Weighted clusters for the spin-1/2 Heisenberg model on a bond-depleted triangular lattice, J = (0.5, 0.2, 0.6, 1)

Spins 1/2 sit on an infinite triangular lattice with 4/15 of its bonds removed. Its 2D cell has five sites (A1, A2, B, C1, C2), and B(1,0) is B shifted by (1,0) cells. Each cell's eleven bonds form four symmetry classes:
class 1, J₁ = 0.5: A1–B, A1–B(1,0), A2–B, A2–B(1,0) (making one-dimensional strands)
class 2, J₂ = 0.2: A1–C1, A1–C1(1,0), A2–C2(0,−1), A2–C2(1,−1) (making chains)
class 3, J₃ = 0.6: C1–C2, C1–C2(−1,0) (making chains)
class 4, J₄ = 1: A1–A2 (making dimers)
H = Σ J Sᵢ·Sⱼ counts each bond once, with ħ = 1. Bound the ground-state energy per site, e.

Bounds are rounded outwards (lower ones down, upper ones up). Unless stated otherwise, gaps and percentages come from the printed numbers.

Let c₁, c₂, c₃, c₄ be the means of ⟨S·S⟩ over each class. Then e = 0.4 c₁ + 0.16 c₂ + 0.24 c₃ + 0.2 c₄. Adding angular momenta shows c₂ + 2c₃ ≥ −5/4 on a three-arm star (C1, A1, C2, C2(−1,0)), 2c₂ + 2c₃ ≥ −3/2 on a four-arm star (C1, A1, C2, A1(−1,0), C2(−1,0)) and 2c₁ + c₄ ≥ −3/4 on a triangle (A1, A2, B). Multiplying by 0.08, 0.04 and 0.2 and summing gives e ≥ −0.3100.

Any state bounds e from above. These repeat a unit along the given cell vectors, perhaps with commuting or disjoint gates on top, so that interval arithmetic can evaluate them on the infinite lattice.
optimized unit | repeated by | e ≤
ten unentangled spins | (1,0) (1,−2) | −0.175 + 10⁻⁶
ten spins with 22 commuting gates exp(−iθSᶻSᶻ), one a bond, in local axes | (1,0) (1,−2) | −0.2581
one 12-site and one 8-site cluster | (3,1) (1,−1) | −0.2595
one 15-site cluster joined by one 4-site and one 3-site gate | (2,1) (1,−1) | −0.2653

For Anderson's cluster bound, spread one cell's total couplings, 2 for c₁, 0.8 for c₂, 1.2 for c₃ and 1 for c₄, over the matching terms in a cluster, to make an operator W. Averaged over its symmetry copies, ⟨W⟩ = 5e in the ground state, so e ≥ λ/5 for its lowest eigenvalue λ. The weights can be tuned, and other terms added with weights that cancel over equivalent places, since neither changes that average. These are six of 47 clusters tried with tuned weights, each the best trade-off of bound and simplicity in its size range, except V, picked as a weaker contrast:
I, a class-2 bond with five of its seven neighbours: A1, C1, B, A1(−1,0), A2, C2, C2(−1,0)
II, a class-2 bond with its seven neighbours: A1, C1, B, A1(−1,0), A2, C2, C1(1,0), B(1,0), C2(−1,0)
III, A1 with its five neighbours and five further sites: A1, A2, C1, C1(1,0), C2, B, B(1,0), A1(1,0), A1(−1,0), C2(1,0), C2(−1,0)
IV, C1 with its four neighbours and eight further sites: C1, A1, A1(−1,0), B, C2, C2(−1,0), A2(−1,1), A2, A2(−1,0), C1(1,0), C1(−1,0), B(1,0), B(−1,0)
V, B with its four neighbours and eight further sites: B, A1, A2, A1(−1,0), A2(−1,0), C1, C2(0,−1), B(1,0), B(−1,0), C2, C1(0,−1), C2(−1,0), C1(1,−1)
VI, a class-4 bond with its six neighbours and eight further sites: A1, A2, B, B(1,0), C1, C1(1,0), C2(0,−1), C2(1,−1), C2, C1(1,−1), A1(1,0), A1(−1,0), A2(1,0), A2(−1,0), B(−1,0), B(2,0)

The table has certified lower bounds on e, with the number of free weights in brackets. The gap is from a row's best bound to the best trial state's energy, relative to that energy's magnitude, 0.2653.
cluster | sites | bonds by class | equal weights | tuned weights | added pair terms | added four-site terms | gap | seconds
I | 7 | 3+2+2+1 | −0.3792 | −0.2975 (4) | −0.2970 (7) | −0.2965 (27) | 12% | <0.1
II | 9 | 5+3+3+1 | −0.3491 | −0.2935 (8) | −0.2922 (16) | −0.2914 (84) | 9.8% | 1
III | 11 | 6+4+4+1 | −0.3739 | −0.2869 (4) | −0.2855 (8) | −0.2851 (28) | 7.5% | 0.7
IV | 13 | 8+6+4+2 | −0.2934 | −0.2848 (6) | −0.2826 (15) | not run | 6.5% | 1
V | 13 | 8+4+4+2 | −0.2897 | −0.2897 (1) | −0.2893 (2) | not run | 9.0% | 0.6
VI | 16 | 12+8+4+3 | −0.2977 | −0.2966 (4) | −0.2959 (8) | not run | 12% | 17
On IV, tuned weights close 31% of the gap from −0.2934 and added pair terms 7.8%. The 13 sites of IV beat the 16 of VI by 0.0133.

Number the sites of IV from 1 to 13. Each row's terms share its weight evenly.
for | terms | equal weight | mean in a ground state of that W | tuned weight
c₁ | 2–4, 3–4 | 0.5 | −0.222 | 0.58
c₁ | 2–12, 3–13 | 0.5 | 0.080 | 0.52
c₁ | 4–8, 4–9 | 0.5 | −0.126 | 0.47
c₁ | 8–12, 9–13 | 0.5 | −0.478 | 0.43
c₂ | 1–2, 1–3 | 4/15 | −0.253 | 0.58
c₂ | 2–10, 3–11 | 4/15 | −0.297 | 0.13
c₂ | 5–7, 6–7 | 4/15 | −0.290 | 0.09
c₃ | 1–5, 1–6 | 0.6 | −0.371 | 0.92
c₃ | 5–10, 6–11 | 0.6 | −0.519 | 0.28
c₄ | 2–8, 3–9 | 1 | −0.336 | 1
Equal weights let c₁ be −0.478 on 8–12 but 0.080 on the equivalent 2–12. Tuning gives these two terms the weights 0.22 and 0.26, and both means become −0.168 in a mixture of the tuned W's lowest states. For total Sᶻ = 1/2, 3/2, 5/2, 7/2, 9/2, W's lowest levels are −1.4238, −1.4238, −1.3959, −1.2040, −0.6280, and no other sector goes below the least of them. With these rounded weights, interval Cholesky factorization proves W ≥ −1.4238, so e ≥ −0.2848.

That optimum still tells apart operators that the lattice makes equivalent. Added terms equalize the sets (a), (b) and (c) in turn, each the best of up to four tried, using three of the nine further free weights.
set | added terms | mean just before its turn | weight
(a) | S·S on 2–6, 3–5 | 0.155 | −0.098
(a) | S·S on 7–10, 7–11 | 0.217 | 0.098
(b) | S·S on 1–8, 1–9 | 0.121 | −0.099
(b) | S·S on 8–10, 9–11 | 0.154 | 0.099
(c) | S·S on 2–13, 3–12 | −0.030 | 0.041
(c) | S·S on 8–13, 9–12 | −0.075 | −0.041
The ten earlier weights are now 0.586, 0.521, 0.456, 0.437, 0.481, 0.158, 0.161, 0.877, 0.323, 1. With this rounding, W ≥ −1.4158, so e ≥ −0.2832, a gain of 0.0016. With unrounded weights, the three steps bring 60%, 23% and 17% of the gain. The table's −0.2826 comes from a separate certificate, with all 15 free weights tuned to seven decimals.

The best lower bound is the table's entry for IV with added pair terms, whose certificate isn't printed. So −0.2826 ≤ e ≤ −0.2653, which is 0.0903 to 0.1076 below the unentangled state's −0.175. Diagonalizing 20 sites with periods (2,0) (1,−2) gives an uncertified −0.2832, which the lower bound rules out for the infinite lattice.
uncertified mean | optimum of cluster IV | best trial state | difference × coefficient in e
c₁ | −0.1737 | −0.1022 | 0.0286
c₂ | −0.2122 | −0.1193 | 0.0149
c₃ | −0.4345 | −0.4205 | 0.0034
c₄ | −0.3742 | −0.5222 | −0.0296
The last column adds up to 0.0173, which is cluster IV's gap.

Retuning cluster IV, without added terms, at other values of J₁ gives these bounds, beside its uncertified means:
J₁ | e ≥ | c₁ | c₂ | c₃ | c₄
−0.1 | −0.2737 | 0.003 | −0.14 | −0.45 | −0.71
0.1 | −0.2737 | −0.003 | −0.14 | −0.45 | −0.71
0.3 | −0.2749 | −0.02 | −0.16 | −0.45 | −0.69
0.7 | −0.3219 | −0.26 | −0.23 | −0.44 | −0.17
0.9 | −0.3678 | −0.33 | −0.28 | −0.42 | 0.07
1.3 | −0.4854 | −0.37 | −0.28 | −0.42 | 0.24
Used as a trial state at another J₁, the original ground state has energy e + (0.8 c₁)(J₁ − 0.5), which can't be below that row's bound. Since e ≤ −0.2653, J₁ = 0.9 gives c₁ ≥ (−0.3678 + 0.2653)/0.32 ≥ −0.321 and J₁ = −0.1 gives c₁ ≤ (−0.2737 + 0.2653)/(−0.48) ≤ 0.018.